The ⁹O terms of h¹² with a reversed quadrupole force: a test of Hund's first rule by pair counting

Twelve electrons occupy the 22 states of one l = 5 shell, without spin–orbit coupling. With n_λ the number of pairs of orbital angular momentum λ,
H = 100 n₀ − 84 n₁ − 49 n₂ − 72 n₃ − 14 n₄ − 6 n₅ + 49 n₆ + 41 n₇ + 59 n₈ − 18 n₉ − 39 n₁₀,
scaled and rounded from Coulomb repulsion on a sphere's surface, with the monopole part dropped and the quadrupole part reversed. Bound E, the lowest of the two ⁹O terms, and compare it with the term that Hund's rules pick.

Bounds are rounded outwards (lower ones down, upper ones up), the certificate's collected terms down, and the distance to Hund's term up. Gaps and percentages come from the printed numbers.

Hund's term ¹¹H occurs once and contains the determinant with m = 5, …, −5 up and m = 5 down. That has n₀ = 1/11, n₁ = 36/11, n₂ = 5/11, n₃ = 84/11, n₄ = 9/11, n₅ = 12, n₆ = 13/11, n₇ = 180/11, n₈ = 17/11, n₉ = 228/11 and n₁₀ = 21/11, so E(¹¹H) ≈ −548.91.

Minimizing ⟨H⟩ over mean n_λ ≥ 0, under conditions that every state obeys, bounds E from below. Of the 66 pairs, spin 4 makes Y = n₁ + n₃ + n₅ + n₇ + n₉ = S(S + 1)/2 + 3·12·10/8 = 55 triplets. L = 11 fixes X = 2 n₁ + 6 n₂ + 12 n₃ + 20 n₄ + 30 n₅ + 42 n₆ + 56 n₇ + 72 n₈ + 90 n₉ + 110 n₁₀ at 132 + 12·10·30 = 3732. So E ≥ −3240.0, at n₁ = 607/22, n₉ = 603/22 and n₁₀ = 11. The squares of the charge and spin multipoles of rank k ≤ 10 can't be negative: G_k = 12 + 2 Σ R_k n_λ ≥ 0 and G′_k = 36 + 2 (Σ_(λ odd) − 3 Σ_(λ even)) R_k n_λ ≥ 0, with the 6j symbol R_k = 11(−1)^λ{5 5 λ; 5 5 k}. The ten holes form pairs too. In a channel of w = 2λ + 1 (singlet) or 3(2λ + 1) (triplet) states, reordering the operators counts h_λ = n_λ + w(1 − 2·12/22) ≥ 0 of them, so n₀ ≥ 1/11, n₁ ≥ 9/11, n₂ ≥ 5/11, n₃ ≥ 21/11, n₄ ≥ 9/11, n₅ ≥ 3, n₆ ≥ 13/11, n₇ ≥ 45/11, n₈ ≥ 17/11, n₉ ≥ 57/11 and n₁₀ ≥ 21/11. With v particles unpaired (the seniority), the quasi-spin Casimir gives n₀ = (12 − v)(12 − v)/44. Only v = 10 occurs here, so n₀ = 1/11.

Each step imposes the violated condition that raises the bound most. Only the closest runners-up are named, and bounds come from the unrounded minima.
1. G₁₀ = 12 + (352716 n₀ − 293930 n₁ + 203490 n₂ − 116280 n₃ + 54264 n₄ − 20349 n₅ + 5985 n₆ − 1330 n₇ + 210 n₈ − 21 n₉ + n₁₀)/176358 is −34.0 there. Imposing G₁₀ ≥ 0 gives E ≥ −2839.9, at n₂ ≈ 4.19, n₃ ≈ 25.54, n₉ ≈ 29.46 and n₁₀ ≈ 6.81. In its place, G₃ (which was −50) would give −2846.4, n₇ ≥ 45/11 would give −2894.4 and G′₃ (which was −55) would give −2914.1.
2. G₄ = 12 + (234 n₀ + 156 n₁ + 36 n₂ − 69 n₃ − 107 n₄ − 60 n₅ + 36 n₆ + 96 n₇ + 36 n₈ − 108 n₉ + 36 n₁₀)/117 is −26.9 there. Imposing G₄ ≥ 0 gives E ≥ −2393.0, at n₁ ≈ 14.51, n₂ ≈ 10.57, n₇ ≈ 1.52, n₉ ≈ 38.97 and n₁₀ ≈ 0.427. In its place, G₃ (which was −17) would give −2431.7, n₇ ≥ 45/11 would give −2537.2 and G₆ (which was −18) would give −2540.8.
3. G₃ = 12 − (2730 n₀ + 2184 n₁ + 1232 n₂ + 129 n₃ − 805 n₄ − 1260 n₅ − 1036 n₆ − 168 n₇ + 924 n₈ + 1260 n₉ − 900 n₁₀)/1365 is −56.3 there. Imposing G₃ ≥ 0 gives E ≥ −1643.3, at n₁ ≈ 0.0330, n₂ ≈ 1.98, n₃ ≈ 21.40, n₇ ≈ 16.16, n₉ ≈ 17.41 and n₁₀ ≈ 9.02. In its place, G′₁₀ (which was −25) would give −1924.0.
4. Imposing n₈ ≥ 17/11 gives E ≥ −1422.6, at n₂ ≈ 1.51, n₃ ≈ 20.45, n₅ ≈ 1.16, n₇ ≈ 16.11, n₈ = 17/11, n₉ ≈ 17.28 and n₁₀ ≈ 7.95. In its place, G′₁ (which was −17) would give −1456.0.
5. G′₁ = 36 + (90 n₀ − 29 n₁ + 81 n₂ − 24 n₃ + 60 n₄ − 15 n₅ + 27 n₆ − 2 n₇ − 18 n₈ + 15 n₉ − 75 n₁₀)/15 is −16.2 there. Imposing G′₁ ≥ 0 gives E ≥ −1248.5, at n₁ ≈ 7.05, n₂ ≈ 2.68, n₃ ≈ 1.72, n₅ ≈ 18.61, n₇ ≈ 6.46, n₈ = 17/11, n₉ ≈ 21.16 and n₁₀ ≈ 6.78. In its place, n₆ ≥ 13/11 would give −1283.0.
6. Imposing n₆ ≥ 13/11 gives E ≥ −1174.4, at n₁ ≈ 4.40, n₂ ≈ 1.90, n₃ ≈ 8.28, n₅ ≈ 11.84, n₆ = 13/11, n₇ ≈ 10.23, n₈ = 17/11, n₉ ≈ 20.25 and n₁₀ ≈ 6.37. In its place, n₄ ≥ 9/11 would give −1217.9.
7. Imposing n₄ ≥ 9/11 gives E ≥ −1143.8, at n₁ ≈ 2.61, n₂ ≈ 1.19, n₃ ≈ 12.81, n₄ = 9/11, n₅ ≈ 6.75, n₆ = 13/11, n₇ ≈ 13.46, n₈ = 17/11, n₉ ≈ 19.38 and n₁₀ ≈ 6.26. In its place, n₀ ≥ 1/11 would give −1163.6.
8. G₆ = 12 + (13260 n₀ + 3978 n₁ − 5066 n₂ − 5032 n₃ + 2040 n₄ + 5015 n₅ − 1271 n₆ − 4878 n₇ + 4614 n₈ − 1665 n₉ + 225 n₁₀)/6630 is −5.42 there. Imposing G₆ ≥ 0 gives E ≥ −1118.2, at n₁ ≈ 3.64, n₂ ≈ 1.37, n₃ ≈ 10.05, n₄ = 9/11, n₅ ≈ 9.32, n₆ = 13/11, n₇ ≈ 12.04, n₈ = 17/11, n₉ ≈ 19.95 and n₁₀ ≈ 6.09. In its place, n₀ ≥ 1/11 would give −1133.0.
9. Imposing n₀ ≥ 1/11 gives E ≥ −1114.1, at n₀ = 1/11, n₁ ≈ 3.57, n₂ ≈ 1.23, n₃ ≈ 10.29, n₄ = 9/11, n₅ ≈ 9.20, n₆ = 13/11, n₇ ≈ 12.03, n₈ = 17/11, n₉ ≈ 19.91 and n₁₀ ≈ 6.14.
Now all 31 hold. For a certificate, subtract the conditions with rounded multipliers, collect terms, and give all 66 pairs the lowest coefficient:
H ≥ H − 58.624 G₁₀ − 35.599 G₄ − 15.292 G₃ − 133.5 h₈ − 118.24 h₆ − 93.501 h₄ − 4.7254 G₆ − 45.755 h₀ − 99.979 (Y − 55) − 0.48065 (X − 3732)
≥ 6348.462 − 113.068 n₀ − 113.068 n₁ − 113.068 n₂ − 113.068 n₃ − 113.069 n₄ − 113.069 n₅ − 113.071 n₆ − 113.069 n₇ − 113.068 n₈ − 113.068 n₉ − 113.069 n₁₀
≥ 6348.462 − 66·113.071 ≥ −1114.3. The unrounded certificate, which isn't printed, proves the stronger −1114.1.

The best ⁹O vector in 6 determinants, with n_λ ≈ 0.09, 3.06, 1.16, 6.91, 1.28, 10.71, 1.98, 14.52, 2.69, 19.80, 3.80, gives E ≤ −538.7. Its excess of 575.6 over −1114.3 comes from the certificate's terms (multiplier times value in the unrounded state), led by 58.624·2.98 for G₁₀ (30%), 133.5·1.14 for h₈ (26%), 118.24·0.799 for h₆ (16%), 35.599·2.13 for G₄ (13%) and 93.501·0.461 for h₄ (7%). The other 8% is rounding and smaller terms. The linear program (10 ms) leaves a gap of 5586% of 10.3, that vector's distance to ¹¹H. For O cubic in the fermion operators, O†O + OO† ≥ 0 has no three-body part. These T1 and T2 conditions (0.3 s) raise the bound to −740.7 (gap 1961%).
So −191.8 ≤ E − E(¹¹H) ≤ 10.3, with the lower bound from the run with T1 and T2, whose own certificate isn't printed. That leaves their order unproved.

Lower and upper bounds on the lowest term of each of these types, measured from ¹¹H:
term | how many | linear program | + T1, T2 | at most
⁹I | 5 | −608.4 | −289.4 | −65.0
⁹K | 4 | −601.7 | −274.9 | 6.8
⁹L | 4 | −594.0 | −257.5 | −30.2
⁹M | 3 | −585.4 | −237.9 | 32.3
⁹N | 3 | −575.7 | −216.0 | 3.9
⁹O | 2 | −565.2 | −191.8 | 10.3
⁹Q | 2 | −553.6 | −165.4 | 66.9
⁹R | 1 | −541.1 | −136.6 | 77.3
⁹T | 1 | −524.7 | −105.4 | 149.4